Charge transfer with five strictly correlated electrons on 9 sites of a simple cubic lattice

A finite lattice model has five electrons, at most one per site. The sites are A (0,0,0), B (0,0,1), C (3,1,0), D (3,0,1), E (3,1,1), F (4,1,1), G (2,1,2), H (3,1,2), J (4,1,2). The Coulomb pair energy 60/r is rounded to w = 60, 42, 35, 30, 27, 24, 20, 19, 18, 16, 15, 14, 13 at squared distances r² = 1, 2, 3, 4, 5, 6, 9, 10, 11, 14, 17, 18, 21. For 0 ≤ x ≤ 0.9 the mean occupations are ρ = A x, B x, C 0.6, D 1 − x, E 0.9, F 0.5, G 0.9 − x, H 0.7, J 0.4. A plan is a mixture of configurations (lists of occupied sites) with these means, and V(x) is the least mean repulsion of any plan.

The pair energies are
   B  C  D  E  F  G  H  J
A 60 19 19 18 14 20 16 13
B    18 20 19 15 24 18 14
C       42 60 42 27 30 27
D          60 42 35 42 35
E             60 42 60 42
F                27 42 60
G                   60 30
H                      60

Lower bounds. For a potential u on the sites, let c be the least of repulsion minus summed u over the 126 configurations. Averaging over a plan gives V(x) ≥ c + Σ u_i ρ_i(x), a line of slope u_A + u_B − u_D − u_G. Each u below is optimal at the stated x, and a configuration that attains c is in brackets.
1. At x = 0, u = (0, 5, 97, 117, 178, 109, 97, 155, 97) has c = 373 − 559 = −186 (ADEFH) and Σuρ = 624.5 − 209x, so V ≥ 438.5 − 209x.
2. At x = 0.9, u = (0, 3, 37, 47, 95, 41, 11, 58, 30) has c = 318 − 193 = 125 (ABCEH) and Σuρ = 237.7 − 55x, so V ≥ 362.7 − 55x.
3. Lines 1 and 2 cross at x ≈ 0.49, where u = (0, 5, 81, 97, 148, 90, 83, 128, 76) has c = 298 − 388 = −90 (ACEGJ) and Σuρ = 518.5 − 175x, so V ≥ 428.5 − 175x.
4. Lines 1 and 3 cross at x ≈ 0.29, where u = (0, 5, 86, 108, 164, 95, 94, 145, 87) has c = 373 − 512 = −139 (ADEFH) and Σuρ = 575.6 − 197x, so V ≥ 436.6 − 197x.
5. Lines 2 and 3 cross at x ≈ 0.55, where u = (0, 5, 40, 56, 107, 49, 42, 87, 35) has c = 322 − 248 = 74 (ABEFH) and Σuρ = 313.5 − 93x, so V ≥ 387.5 − 93x.
6. Lines 1 and 4 cross at x ≈ 0.16, where u = (0, 5, 87, 111, 168, 99, 97, 149, 91) has c = 373 − 527 = −154 (ADEFH) and Σuρ = 591.9 − 203x, so V ≥ 437.9 − 203x.
7. Lines 3 and 4 cross at x ≈ 0.37, where u = (0, 5, 88, 102, 160, 97, 88, 133, 81) has c = 298 − 417 = −119 (ACEGJ) and Σuρ = 552 − 185x, so V ≥ 433 − 185x.
8. Lines 2 and 5 cross at x ≈ 0.65, where u = (0, 3, 38, 54, 103, 45, 18, 65, 33) has c = 322 − 216 = 106 (ABEFH) and Σuρ = 266.9 − 69x, so V ≥ 372.9 − 69x.
9. Lines 4 and 6 cross at x ≈ 0.22, where u = (0, 5, 87, 109, 166, 97, 95, 147, 89) has c = 373 − 519 = −146 (ADEFH) and Σuρ = 583.1 − 199x, so V ≥ 437.1 − 199x.
10. Lines 5 and 8 cross at x ≈ 0.61, where u = (0, 5, 40, 56, 107, 49, 22, 67, 35) has c = 322 − 228 = 94 (ABEFH) and Σuρ = 281.5 − 73x, so V ≥ 375.5 − 73x.
11. Lines 2 and 8 cross at x ≈ 0.73, where u = (0, 3, 37, 51, 99, 41, 15, 62, 30) has c = 318 − 201 = 117 (ABCEH) and Σuρ = 251.7 − 63x, so V ≥ 368.7 − 63x.

Upper bounds. At both ends, and wherever the highest line changes, a plan attains it:
x = 0: 0.4 DEFGH + 0.3 CDEGJ + 0.1 CDEGH + 0.1 CDEHJ + 0.1 CDFGH costs 0.4·470 + 0.3·400 + 0.1·458 + 0.1·458 + 0.1·389 = 438.5.
Lines 1 and 6, x = 0.6/6 = 0.1: 0.3 CDEGJ + 0.2 DEFGH + 0.1 ADEFH + 0.1 BDEFH + 0.1 CDEGH + 0.1 CDFGH + 0.1 CEGHJ costs 0.3·400 + 0.2·470 + 0.1·373 + 0.1·378 + 0.1·458 + 0.1·389 + 0.1·438 = 417.6.
Lines 6 and 9, x = 0.8/4 = 0.2: 0.3 CDEGJ + 0.2 BDEFH + 0.1 ADEFH + 0.1 AEFGH + 0.1 CDEGH + 0.1 CDFGH + 0.1 CEGHJ costs 0.3·400 + 0.2·378 + 0.1·373 + 0.1·359 + 0.1·458 + 0.1·389 + 0.1·438 = 397.3.
Lines 9 and 4, x = 0.5/2 = 0.25: 0.3 CDEGJ + 0.15 AEFGH + 0.15 BDEFH + 0.1 ADEFH + 0.1 BCEHJ + 0.1 CDEGH + 0.1 CDFGH costs 0.3·400 + 0.15·359 + 0.15·378 + 0.1·373 + 0.1·348 + 0.1·458 + 0.1·389 = 387.35.
Lines 4 and 7, x = 3.6/12 = 0.3: 0.3 CDEGJ + 0.2 AEFGH + 0.1 ADEFH + 0.1 BCDEH + 0.1 BCEHJ + 0.1 BDEFH + 0.1 CDFGH costs 0.3·400 + 0.2·359 + 0.1·373 + 0.1·369 + 0.1·348 + 0.1·378 + 0.1·389 = 377.5.
Lines 7 and 3, x = 4.5/10 = 0.45: 0.3 ACEGJ + 0.25 BDEFH + 0.1 ADEFH + 0.1 BCDEH + 0.1 BCEHJ + 0.1 CDFGH + 0.05 AEFGH costs 0.3·298 + 0.25·378 + 0.1·373 + 0.1·369 + 0.1·348 + 0.1·389 + 0.05·359 = 349.75.
Lines 3 and 5, x = 41/82 = 0.5: 0.3 ACEGJ + 0.2 BDEFH + 0.1 ADEFH + 0.1 AEFGH + 0.1 BCDEH + 0.1 BCDFH + 0.1 BCEHJ costs 0.3·298 + 0.2·378 + 0.1·373 + 0.1·359 + 0.1·369 + 0.1·311 + 0.1·348 = 341.
Lines 5 and 10, x = 12/20 = 0.6: 0.3 ACEGJ + 0.2 ABEFH + 0.1 ADEFH + 0.1 BCDEH + 0.1 BCDFH + 0.1 BCEHJ + 0.1 BDEFH costs 0.3·298 + 0.2·322 + 0.1·373 + 0.1·369 + 0.1·311 + 0.1·348 + 0.1·378 = 331.7.
Lines 10 and 8, x = 2.6/4 = 0.65: 0.3 ABEFH + 0.25 ACEGJ + 0.1 ADEFH + 0.1 BCDEH + 0.1 BCDFH + 0.1 BCEHJ + 0.05 BCDEJ costs 0.3·322 + 0.25·298 + 0.1·373 + 0.1·369 + 0.1·311 + 0.1·348 + 0.05·337 = 328.05.
Lines 8 and 11, x = 4.2/6 = 0.7: 0.4 ABEFH + 0.2 ACEGJ + 0.1 ACDEH + 0.1 BCDEJ + 0.1 BCDFH + 0.1 BCEHJ costs 0.4·322 + 0.2·298 + 0.1·366 + 0.1·337 + 0.1·311 + 0.1·348 = 324.6.
Lines 11 and 2, x = 6/8 = 0.75: 0.4 ABEFH + 0.15 ACEGJ + 0.15 BCDEJ + 0.1 ABCEH + 0.1 ACEHJ + 0.1 BCDFH costs 0.4·322 + 0.15·298 + 0.15·337 + 0.1·318 + 0.1·345 + 0.1·311 = 321.45.
x = 0.9: 0.4 ABEFH + 0.3 ABCEJ + 0.1 ABCEH + 0.1 ACEHJ + 0.1 BCDFH costs 0.4·322 + 0.3·290 + 0.1·318 + 0.1·345 + 0.1·311 = 313.2.
Mixing neighbouring plans attains it in between, so V is exact throughout. Its greatest sag below its end-to-end chord is 27.89, and relative to that the largest gap was 24% with 2 lines, 14% with 3 or 4, 3.8% with 5 to 7 and 0.61% with 8 to 10.

At a kink two potentials are optimal, so their difference stops a combination of counts n from fluctuating:
x | slope | in every optimal plan
0.1 | −209 → −203 | 5n(ABG) + 2n(DHJ) = 9
0.2 | −203 → −199 | n(ABC) = 1
0.25 | −199 → −197 | 2n(AB) + n(CDG) = 3
0.3 | −197 → −185 | 4n(CF) + 3n(AB) + n(E) − 3n(H) = 5
0.45 | −185 → −175 | 5n(AB) − 2n(CF) − 7n(E) = −4, and also n(ABCF) = 2
0.5 | −175 → −93 | n(AB) = 1
0.6 | −93 → −73 | n(GH) = 1
0.65 | −73 → −69 | n(A) − n(EFG) = −1
0.7 | −69 → −63 | 3n(AB) + 2n(C) − n(EF) = 4, and also n(ABC) = 2
0.75 | −63 → −55 | n(DEGH) = 2
For any bias b between −175 and −93, V(x) − bx is least at x = 0.5.